Handy–Bessis bounds for a superconducting island with Josephson energy −12 cos φ + 1.6 cos 2φ + 1.2 cos 3φ

A superconducting island has H = 4n² + V in units of its charging energy e²/2C, with V = −12 cos φ + 1.6 cos 2φ + 1.2 cos 3φ. The phase φ has period 2π, and n = −i d/dφ counts Cooper pairs, with no cut-off. V has local minima of −9.60 at φ ≈ ±0.570; a local maximum of −9.20 at φ = 0; a local maximum of 12.4 at φ = π. Bound the lowest level, E₀.

Bounds, including derived ones, are rounded outwards (lower ones down, upper ones up). Widths come from the printed numbers.

The lowest state has no node, so cₜ = ∫ψ cos tφ dφ are the moments of a positive measure. For a test function h, (H − E)h = R with
  R = −4h″ + (−12 cos φ + 1.6 cos 2φ + 1.2 cos 3φ − E)h.
At E = E₀, ∫Rψ dφ = 0. Taking h = cos tφ gives
  0.6cₜ₊₃ + 0.8cₜ₊₂ − 6cₜ₊₁ + [4t² − E]cₜ − 6cₜ₋₁ + 0.8cₜ₋₂ + 0.6cₜ₋₃ = 0
With c₀ = 1, in terms of E, c₁ and c₂,
  c₃ = (5E + 60c₁ − 8c₂)/6
  c₄ = (90 − 10E − 192c₁ + 15Ec₁ + 97c₂)/9
  c₅ = (−396 + 265E + 3711c₁ − 60Ec₁ − 1468c₂ + 45Ec₂)/27
  c₆ = (19206 − 12020E + 225E² − 161664c₁ + 5880Ec₁ + 43784c₂ − 720Ec₂)/162
  c₇ = (−333252 + 82765E − 900E² + 1234335c₁ − 69000Ec₁ + 675E²c₁ − 502612c₂ + 9855Ec₂)/243

Their Toeplitz matrix must be positive. Where that fails, some h has R > 0, which the integral above forbids at E₀. At E = −8.5,
  h = 2 + cos φ
  h″ = −cos φ
  R = 11 − 10.7 cos φ − 2.2 cos 2φ + 3.2 cos 3φ + 0.6 cos 4φ
R is positive, with minimum 0.19 at φ ≈ ±0.631. As h > 0 too, the local energy E + R/h exceeds E, and E₀ > −8.5 (Barta).
At E = −6.706,
  h = 707 + 800 cos φ + 137 cos 2φ − 17 cos 3φ − 10 cos 4φ − cos 5φ
  h″ = −800 cos φ − 548 cos 2φ + 153 cos 3φ + 160 cos 4φ + 25 cos 5φ
  R = 40.542 − 38.6 cos φ + 15.322 cos 2φ − 0.402 cos 3φ − 9.46 cos 4φ + 21.894 cos 5φ − 12.2 cos 6φ − 6.8 cos 7φ − 0.6 cos 8φ
R is positive, with minimum 1.2 at φ ≈ ±0.840. Also h > 0, so E₀ > −6.706.
At E = −6,
  h = −45 − 60 cos φ − 10 cos 2φ + cos 3φ
  h″ = 60 cos φ + 40 cos 2φ − 9 cos 3φ
  R = 82.6 − 53.2 cos φ + 26 cos 2φ − 50 cos 4φ − 5.2 cos 5φ + 0.6 cos 6φ
R is positive, with minimum 0.80 at φ = 0. Here h changes sign at φ ≈ ±2.46. Kept only where h < 0, so that hR < 0, the test function is a trial state of energy below E, so E₀ < −6.
At E = −6.67,
  h = −681 − 780 cos φ − 133 cos 2φ + 16 cos 3φ + 10 cos 4φ + cos 5φ
  h″ = 780 cos φ + 532 cos 2φ − 144 cos 3φ − 160 cos 4φ − 25 cos 5φ
  R = 40.93 − 37.6 cos φ + 19.89 cos 2φ − 19.68 cos 3φ + 30.3 cos 4φ − 20.33 cos 5φ + 11.6 cos 6φ + 6.8 cos 7φ + 0.6 cos 8φ
R is positive, with minimum 2.7 at φ ≈ ±0.492. Here h < 0, so the local energy E + R/h is below E, and E₀ < −6.67.
The table has the best bounds found as more moments are used, each with an exactly checked h. Diagonalization guides the search for E. The interval's width is relative to the first excitation energy, E₁ − E₀ ≈ 7.01.

moments up to | largest parity block | E₀ | width | seconds
harmonic 4 | 3 | [−8.0, −1.5] | 0.93 | 0.05
harmonic 6 | 4 | [−7.10, −6.1] | 0.14 | 0.04
harmonic 8 | 5 | [−6.701, −6.677] | 0.0034 | 0.04
harmonic 10 | 6 | [−6.68928, −6.68851] | 1.1×10⁻⁴ | 0.05
harmonic 12 | 7 | [−6.688910, −6.688880] | 4.3×10⁻⁶ | 0.06
harmonic 14 | 8 | [−6.68889530, −6.68889510] | 2.9×10⁻⁸ | 0.07

Let E* be the lowest level for V = −12 cos φ + 0.8 cos 2φ + 1.2 cos 3φ. With test functions h,
  R = −4h″ + (−12 cos φ + 0.8 cos 2φ + 1.2 cos 3φ − E)h
  0.6cₜ₊₃ + 0.4cₜ₊₂ − 6cₜ₊₁ + [4t² − E]cₜ − 6cₜ₋₁ + 0.4cₜ₋₂ + 0.6cₜ₋₃ = 0
  c₃ = (5E + 60c₁ − 4c₂)/6
  c₄ = (90 − 5E − 126c₁ + 15Ec₁ + 85c₂)/9
  c₅ = (−198 + 235E + 3195c₁ − 30Ec₁ − 1070c₂ + 45Ec₂)/27
At E = −6.95,
  h = 501.2 + 587 cos φ + 120 cos 2φ − 3.6 cos 3φ − 6 cos 4φ − cos 5φ
  h″ = −587 cos φ − 480 cos 2φ + 32.4 cos 3φ + 96 cos 4φ + 25 cos 5φ
  R = 7.18 − 4.99 cos φ + 3.76 cos 2φ − 2.78 cos 3φ + 2.1 cos 4φ − 0.39 cos 5φ + 1.44 cos 6φ − 4 cos 7φ − 0.6 cos 8φ
R is positive, with minimum 0.081 at φ ≈ ±0.838. Also h > 0, so E* > −6.95.
At E = −6.938,
  h = −496.7 − 584 cos φ − 119 cos 2φ + 3.4 cos 3φ + 6 cos 4φ + cos 5φ
  h″ = 584 cos φ + 476 cos 2φ − 30.6 cos 3φ − 96 cos 4φ − 25 cos 5φ
  R = 12.3354 − 13.432 cos φ + 9.218 cos 2φ − 5.2508 cos 3φ + 1.228 cos 4φ + 0.898 cos 5φ − 1.56 cos 6φ + 4 cos 7φ + 0.6 cos 8φ
R is positive, with minimum 0.79 at φ ≈ ±0.426. Here h < 0, so the local energy E + R/h is below E, and E* < −6.938.
Moments up to harmonic 14 put E* in [−6.94453139, −6.94453134], and E* − E₀ in [−0.25563629, −0.25563604].